Rotating before bounding: an Ising model with transverse fields on some sites on a star with three arms

Each site has a spin ½ with Pauli matrices X, Y, Z, and a string is a product of these. Enclose the lowest eigenvalue E₀ of
  (a) H = −2Z₁Z₂ − 2Z₁Z₃ − 3Z₁Z₄ − 2X₁ − X₃
  (b) H = 3Z₁Z₂ + 3Z₁Z₃ + 3Z₁Z₄ − 4X₁ − 2X₂
  (c) H = 2Z₁Z₂ + 2Z₁Z₃ + 2Z₁Z₄ − 2X₁ − 3X₃

Bounds, including intermediate ones, are rounded outwards (lower ones down, upper ones up). Percentages come from the rounded numbers as printed.

(a) A sum Σ aP of mutually anticommuting strings squares to Σ a², so it is at least −√(Σ a²). Splitting the terms into such groups,
  −2X₁ − 3Z₁Z₄ ≥ −√(4 + 9) = −√13
  −X₃ − 2Z₁Z₃ ≥ −√(1 + 4) = −√5
  −2Z₁Z₂ ≥ −2
and E₀ ≥ −2 − √5 − √13 ≥ −7.8417.

A unitary U = exp(iθG/2) keeps the spectrum but changes this bound, so G and θ can be chosen to improve it. A string P that anticommutes with G becomes U†PU = cP + i·sPG, where c = cos θ and s = sin θ. G = Y₁Z₃ with c = 0.6, s = −0.8 sends
  −2Z₁Z₂ → −1.2Z₁Z₂ + 1.6X₁Z₂Z₃, −2Z₁Z₃ → −1.2Z₁Z₃ + 1.6X₁, −3Z₁Z₄ → −1.8Z₁Z₄ + 2.4X₁Z₃Z₄, −2X₁ → −1.2X₁ − 1.6Z₁Z₃, −X₃ → −0.6X₃ + 0.8Y₁Y₃
and gives H′ = −1.2Z₁Z₂ + 1.6X₁Z₂Z₃ − 2.8Z₁Z₃ + 0.4X₁ − 1.8Z₁Z₄ + 2.4X₁Z₃Z₄ − 0.6X₃ + 0.8Y₁Y₃.

Grouping again,
  0.4X₁ − 1.2Z₁Z₂ + 0.8Y₁Y₃ ≥ −1.497
  −0.6X₃ − 2.8Z₁Z₃ + 2.4X₁Z₃Z₄ ≥ −3.737
  1.6X₁Z₂Z₃ − 1.8Z₁Z₄ ≥ −2.409
so E₀ ≥ −7.643.

For an upper bound, use the original H and take these blocks side by side (unnormalized, with Z = 1 on ↑):
  7|↑↑↑⟩ + |↓↑↑⟩ on sites 1, 2 and 4, with ⟨X₁⟩ = 7/25, ⟨Z₁⟩ = ⟨Z₁Z₂⟩ = ⟨Z₁Z₄⟩ = 24/25
  4|↑⟩ + |↓⟩ on site 3, with ⟨X₃⟩ = 8/17, ⟨Z₃⟩ = 15/17
A term's mean is the product of its parts' means in the blocks. This gives ⟨H⟩ = −2·(24/25) − 2·(24/25)·(15/17) − 3·(24/25) − 2·(7/25) − 8/17 = −3198/425 ≤ −7.5247.

Hence −7.643 ≤ E₀ ≤ −7.5247, a gap of 1.6% of the trial energy's depth below the spectrum's mean (at 0). Numerically (uncertified) E₀ ≈ −7.5310, so the lower bound has 95% of the slack.

(b) Grouping the terms,
  −4X₁ + 3Z₁Z₃ ≥ −√(16 + 9) = −5
  −2X₂ + 3Z₁Z₂ ≥ −√(4 + 9) = −√13
  3Z₁Z₄ ≥ −3
and E₀ ≥ −8 − √13 ≥ −11.6056.

G = Y₁Z₂ with c = 0.6, s = 0.8 sends
  3Z₁Z₂ → 1.8Z₁Z₂ + 2.4X₁, 3Z₁Z₃ → 1.8Z₁Z₃ + 2.4X₁Z₂Z₃, 3Z₁Z₄ → 1.8Z₁Z₄ + 2.4X₁Z₂Z₄, −4X₁ → −2.4X₁ + 3.2Z₁Z₂, −2X₂ → −1.2X₂ − 1.6Y₁Y₂
and gives H′ = 5Z₁Z₂ + 1.8Z₁Z₃ + 2.4X₁Z₂Z₃ + 1.8Z₁Z₄ + 2.4X₁Z₂Z₄ − 1.2X₂ − 1.6Y₁Y₂.

Grouping again,
  −1.2X₂ + 5Z₁Z₂ + 2.4X₁Z₂Z₃ ≥ −5.675
  −1.6Y₁Y₂ + 1.8Z₁Z₃ ≥ −2.409
  1.8Z₁Z₄ + 2.4X₁Z₂Z₄ ≥ −3
so E₀ ≥ −11.084.

For an upper bound, use the original H and take these blocks side by side:
  |↑↑⟩ + 4|↓↑⟩ on sites 1 and 3, with ⟨X₁⟩ = 8/17, ⟨Z₁⟩ = ⟨Z₁Z₃⟩ = −15/17
  3|↑⟩ + |↓⟩ on site 2, with ⟨X₂⟩ = 3/5, ⟨Z₂⟩ = 4/5
  |↑⟩ on site 4, with ⟨Z₄⟩ = 1
This gives ⟨H⟩ = 3·(−15/17)·(4/5) + 3·(−15/17) + 3·(−15/17) − 4·(8/17) − 2·(3/5) = −892/85 ≤ −10.4941.

Hence −11.084 ≤ E₀ ≤ −10.4941, a gap of 5.6% of the trial energy's depth below the spectrum's mean (at 0). Numerically E₀ ≈ −10.5418, so the lower bound has 92% of the slack.

(c) Grouping the terms,
  −2X₁ + 2Z₁Z₂ ≥ −√(4 + 4) = −2√2
  −3X₃ + 2Z₁Z₃ ≥ −√(9 + 4) = −√13
  2Z₁Z₄ ≥ −2
and E₀ ≥ −2 − 2√2 − √13 ≥ −8.4340.

G = Y₁Z₂ with c = 0.6, s = 0.8 sends
  2Z₁Z₂ → 1.2Z₁Z₂ + 1.6X₁, 2Z₁Z₃ → 1.2Z₁Z₃ + 1.6X₁Z₂Z₃, 2Z₁Z₄ → 1.2Z₁Z₄ + 1.6X₁Z₂Z₄, −2X₁ → −1.2X₁ + 1.6Z₁Z₂
and gives H′ = 2.8Z₁Z₂ + 0.4X₁ + 1.2Z₁Z₃ + 1.6X₁Z₂Z₃ + 1.2Z₁Z₄ + 1.6X₁Z₂Z₄ − 3X₃.

Grouping again,
  0.4X₁ + 1.2Z₁Z₄ ≥ −1.265
  2.8Z₁Z₂ + 1.6X₁Z₂Z₄ ≥ −3.225
  −3X₃ + 1.2Z₁Z₃ + 1.6X₁Z₂Z₃ ≥ −3.606
so E₀ ≥ −8.096.

For an upper bound, use the original H and take these blocks side by side:
  3|↑↓↑⟩ + 5|↑↓↓⟩ + |↓↓↑⟩ + |↓↓↓⟩ on sites 1, 2 and 3, with ⟨X₁⟩ = 4/9, ⟨Z₁⟩ = ⟨X₃⟩ = 8/9, ⟨Z₁Z₂⟩ = −8/9, ⟨Z₁Z₃⟩ = −4/9
  |↓⟩ on site 4, with ⟨Z₄⟩ = −1
This gives ⟨H⟩ = 2·(−8/9) + 2·(−4/9) + 2·(8/9)·(−1) − 2·(4/9) − 3·(8/9) = −8.

Hence −8.096 ≤ E₀ ≤ −8, a gap of 1.2% of the trial energy's depth below the spectrum's mean (at 0). Numerically E₀ ≈ −8.0150, so the lower bound has 84% of the slack.